Does a sum of classical squares stay positive?

(a) On the line, with [x, p] = i, let H be the Weyl-ordered operator with the symbol h = (x²/2 + p² − 3)² + (1/4)p². Prove or refute the claim H ≥ 0, and enclose E₀, the infimum of ⟨H⟩.
(b) As in (a), with h = (x²/2 + p² − 3)² + 2p².

Bounds are rounded outwards (lower ones down, upper ones up). Gaps and percentages come from the rounded numbers as printed.

(a) Expanded, h = x⁴/4 + x²p² + p⁴ − 3x² − 23p²/4 + 9. Weyl ordering turns x²p² into px²p − 1/2. So H = p⁴ + px²p − (23/4)p² + (1/4)x⁴ − 3x² + 17/2.

H is real, so take ψ real. Products are reduced by parts: ∫fψψ′ = −½∫f′ψ², ∫fψ′ψ″ = −½∫f′ψ′² and ∫fψψ″ = ∫(½f″ψ² − fψ′²).

The squares
  ‖ψ″ − (1/2)x²ψ + 3ψ‖² = ⟨p⁴ + px²p − 6p² + (1/4)x⁴ − 3x² + 8⟩
  (1/4)‖ψ′‖² = ⟨(1/4)p²⟩
add up to ⟨H − 1/2⟩, so E₀ ≥ 1/2 = 0.5.

The state e^(−x²/4) has ⟨p⁴⟩ = 3/16, ⟨px²p⟩ = 3/4, ⟨p²⟩ = 1/4, ⟨x⁴⟩ = 3 and ⟨x²⟩ = 1, so E₀ ≤ 3/16 + 3/4 − 23/16 + 3/4 − 3 + 17/2 = 23/4 = 5.75.

The state (1 − 23x²/16)e^(−11x²/32) has ⟨p⁴⟩ = 1642091/361472, ⟨px²p⟩ = 5291/1412, ⟨p²⟩ = 19063/11296, ⟨x⁴⟩ = 892096/42713 and ⟨x²⟩ = 43064/11649, so E₀ ≤ 1642091/361472 + 5291/1412 − 438449/45184 + 223024/42713 − 43064/3883 + 17/2 < 1.2174.

So 0.5000 ≤ E₀ ≤ 1.2174, a gap of 59% of |E₀|. Numerically (uncertified) E₀ ≈ 1.21713. On the same scale the lower bound misses it by 59%, and the upper bounds 5.7500 and 1.2174 by 372% and 0.022%. The claim holds here. It can fail: the symbol x²p² gives px²p − 1/2, whose infimum is −1/4.

(b) Expanded, h = x⁴/4 + x²p² + p⁴ − 3x² − 4p² + 9. So H = p⁴ + px²p − 4p² + (1/4)x⁴ − 3x² + 17/2.

The squares
  ‖ψ″ − (1/2)x²ψ + (151/50)ψ‖² = ⟨p⁴ + px²p − (151/25)p² + (1/4)x⁴ − (151/50)x² + 20301/2500⟩
  (51/25)‖ψ′ + (1/12)xψ‖² = ⟨(51/25)p² + (17/1200)x² − 17/100⟩
  (7/1200)‖xψ‖² = ⟨(7/1200)x²⟩
add up to ⟨H − 687/1250⟩, so E₀ ≥ 687/1250 > 0.54.

Mixing xψ′ into the squares does better:
  ‖ψ″ − (7/20)x²ψ − (1/5)xψ′ + (21/10)ψ‖² = ⟨p⁴ + (37/50)px²p − 4p² + (49/400)x⁴ − (42/25)x² + 413/100⟩
  (51/400)‖x²ψ + (24/17)xψ′ − (52/17)ψ‖² = ⟨(108/425)px²p + (51/400)x⁴ − (33/25)x² + 741/425⟩
  (1/170)‖xψ′ − (3/4)ψ‖² = ⟨(1/170)px²p + 21/2720⟩
These add up to ⟨H − 419/160⟩, so E₀ ≥ 419/160 > 2.61.

The state e^(−x²/4) has ⟨p⁴⟩ = 3/16, ⟨px²p⟩ = 3/4, ⟨p²⟩ = 1/4, ⟨x⁴⟩ = 3 and ⟨x²⟩ = 1, so E₀ ≤ 3/16 + 3/4 − 1 + 3/4 − 3 + 17/2 = 99/16 < 6.19.

The state (1 − 7x²/2)e^(−x²/4) has ⟨p⁴⟩ = 1019/656, ⟨px²p⟩ = 515/164, ⟨p²⟩ = 125/164, ⟨x⁴⟩ = 1579/41 and ⟨x²⟩ = 655/123, so E₀ ≤ 1019/656 + 515/164 − 125/41 + 1579/164 − 655/41 + 17/2 = 2491/656 < 3.80.

So 2.61 ≤ E₀ ≤ 3.80, a gap of 41% of |E₀|. Numerically (uncertified) E₀ ≈ 2.893. On the same scale the lower bounds 0.54 and 2.61 miss it by 81% and 9.8%, and the upper bounds 6.19 and 3.80 by 114% and 31%. The claim holds here.